Three lower bounds compared for a sech-type well in two-dimensional hyperbolic space

(a) A particle in two-dimensional hyperbolic space of curvature −1 has H = −∇² + V with V = −36 sech²r + 4 sech⁴r (ħ²/2m = 1), where r is the distance from a fixed point. E₀ is its lowest energy. Bound E₀ by a solvable potential, by a factorization and by Temple's inequality.
(b) As in (a), with V = −36 sech²r + 16 sech⁴r.

Bounds are rounded outwards (lower ones down, upper ones up), and energy variances are rounded up. Gaps, percentages and ratios of misses come from the rounded numbers as printed.

(a) The ground state has no node, so work among radial states. Here ∇²ψ = ψ″ + ψ′ coth r, with weight sinh r. Put y = sech²r ∈ (0, 1], so that y′ = −2y tanh r, tanh²r = 1 − y and V = 4y² − 36y.

The Pöschl–Teller potential V₀ = −7505y/256 has levels eₙ = 1/4 − (71/16 − 2n)² for n < 71/32, and a continuum from 1/4. Since
  V − V₀ + 14/5 = 14/5 − 1711y/256 + 4y² = 4(y − 5/6)² + (1/45 − 13y/768) ≥ 0
min–max gives E₀ ≥ −4977/256 − 14/5 = −28469/1280.

For real W(r), integrating ‖ψ′ + Wψ‖² by parts gives H = A†A + U, with A = d/dr + W and U = V + div W − W², where div W = W′ + W coth r. As A†A ≥ 0, E₀ ≥ inf U, and a number lies under U if the difference can be written with no negative term. With W = (a + by) tanh r, U = a − a² + (a² − 2ab + a − b − 36)y + (2ab − b² + 3b + 4)y² + b²y³, and inf U is largest near a = 5.23 and b = −0.302. For W = (523/100 − 3y/10) tanh r,
  div W = 523/100 + 553y/100 − 9y²/10 and W² = 273529/10000 − 304909y/10000 + 807y²/250 − 9y³/100
  U = −221229/10000 + 209y/10000 − 16y²/125 + 9y³/100
  U + 24911/1125 = (y − 5/6)²(11/500 + 9y/100) + (37/7500)(1 − y) ≥ 0
so E₀ ≥ −24911/1125 > −22.14312.

Let E₁ be the bottom of the rest of the spectrum in this sector. The Pöschl–Teller potential V₀ = −30y has levels eₙ = 1/4 − (9/2 − 2n)² for n < 9/4, and a continuum from 1/4. Since
  V − V₀ + 9/4 = 9/4 − 6y + 4y² = 4(y − 3/4)² ≥ 0
min–max gives E₁ ≥ −6 − 9/4 = −33/4. If E₁ ≥ ρ, then (H − E₀)(H − ρ) ≥ 0, so a state of mean energy η < ρ and variance σ² gives Temple's bounds η − σ²/(ρ − η) ≤ E₀ ≤ η.

For ψ = φ = sech⁵r, (H + 20)ψ = (4y² − 6y)φ. Averaging over the normalized φ², ⟨yⁿ⁺¹⟩/⟨yⁿ⟩ = (2n + 9)/(2n + 11), so ⟨y⟩ = 9/11, ⟨y²⟩ = 9/13, ⟨y³⟩ = 3/5 and ⟨y⁴⟩ = 9/17. Then
  (ψ, (H + 20)ψ) = ⟨−6y + 4y²⟩ = −54/11 + 36/13 = −306/143
  ‖(H + 20)ψ‖² = ⟨36y² − 48y³ + 16y⁴⟩ = 324/13 − 144/5 + 144/17 = 5076/1105
so η = −20 − 306/143 = −3166/143 and σ² = 5076/1105 − (306/143)² < 0.0147. Thus E₀ ≥ −3166/143 − 0.0147/(−33/4 + 3166/143) > −22.14092.

So −22.14092 ≤ E₀ ≤ −22.13986, a gap of 0.011% of the zero-point energy (9.86). Numerically (uncertified) E₀ ≈ −22.140440. On the same scale the lower bounds −22.24141, −22.14312 and −22.14092 miss it by 1.0%, 0.027% and 0.0049%, and the upper by 0.0059%. Here Temple's inequality comes 0.00268/0.00048 ≈ 5.6 times closer than the factorization.

(b) Put y = sech²r ∈ (0, 1], so that y′ = −2y tanh r, tanh²r = 1 − y and V = 16y² − 36y.

The Pöschl–Teller potential V₀ = −12y has levels eₙ = 1/4 − (5/2 − 2n)² for n < 5/4, and a continuum from 1/4. Since
  V − V₀ + 9 = 9 − 24y + 16y² = 16(y − 3/4)² ≥ 0
min–max gives E₀ ≥ −6 − 9 = −15.

With W = (a + by) tanh r, U = a − a² + (a² − 2ab + a − b − 36)y + (2ab − b² + 3b + 16)y² + b²y³, and inf U is largest near a = 4.33 and b = −1.48. For W = (108/25 − 37y/25) tanh r,
  div W = 108/25 + 29y/5 − 111y²/25 and W² = 11664/625 − 19656y/625 + 9361y²/625 − 1369y³/625
  U = −8964/625 + 781y/625 − 2136y²/625 + 1369y³/625
  U + 1441/100 = (1369/625)y(y − 4/5)² + (272/3125)(y − 7/8)² + 3/3125 + y/15625 ≥ 0
so E₀ ≥ −1441/100 = −14.41.

The Pöschl–Teller potential V₀ = −20y has levels eₙ = 1/4 − (7/2 − 2n)² for n < 7/4, and a continuum from 1/4. Since
  V − V₀ + 4 = 4 − 16y + 16y² = 16(y − 1/2)² ≥ 0
min–max gives E₁ ≥ −2 − 4 = −6.

For ψ = φ = (sech r)^(7/2), (H + 35/4)ψ = (16y² − 81y/4)φ. Averaging over the normalized φ², ⟨yⁿ⁺¹⟩/⟨yⁿ⟩ = (n + 3)/(n + 4), so ⟨y⟩ = 3/4, ⟨y²⟩ = 3/5, ⟨y³⟩ = 1/2 and ⟨y⁴⟩ = 3/7. Then
  (ψ, (H + 35/4)ψ) = ⟨−81y/4 + 16y²⟩ = −243/16 + 48/5 = −447/80
  ‖(H + 35/4)ψ‖² = ⟨6561y²/16 − 648y³ + 256y⁴⟩ = 19683/80 − 324 + 768/7 = 17781/560
so η = −35/4 − 447/80 = −1147/80 and σ² = 17781/560 − (447/80)² < 0.532. Thus E₀ ≥ −1147/80 − 0.532/(−6 + 1147/80) > −14.402.

So −14.402 ≤ E₀ ≤ −14.337, a gap of 1.2% of the zero-point energy (5.64). Numerically (uncertified) E₀ ≈ −14.3612. On the same scale the lower bounds −15.000, −14.410 and −14.402 miss it by 11%, 0.87% and 0.72%, and the upper by 0.43%. Here Temple's inequality comes 0.0488/0.0408 ≈ 1.2 times closer than the factorization.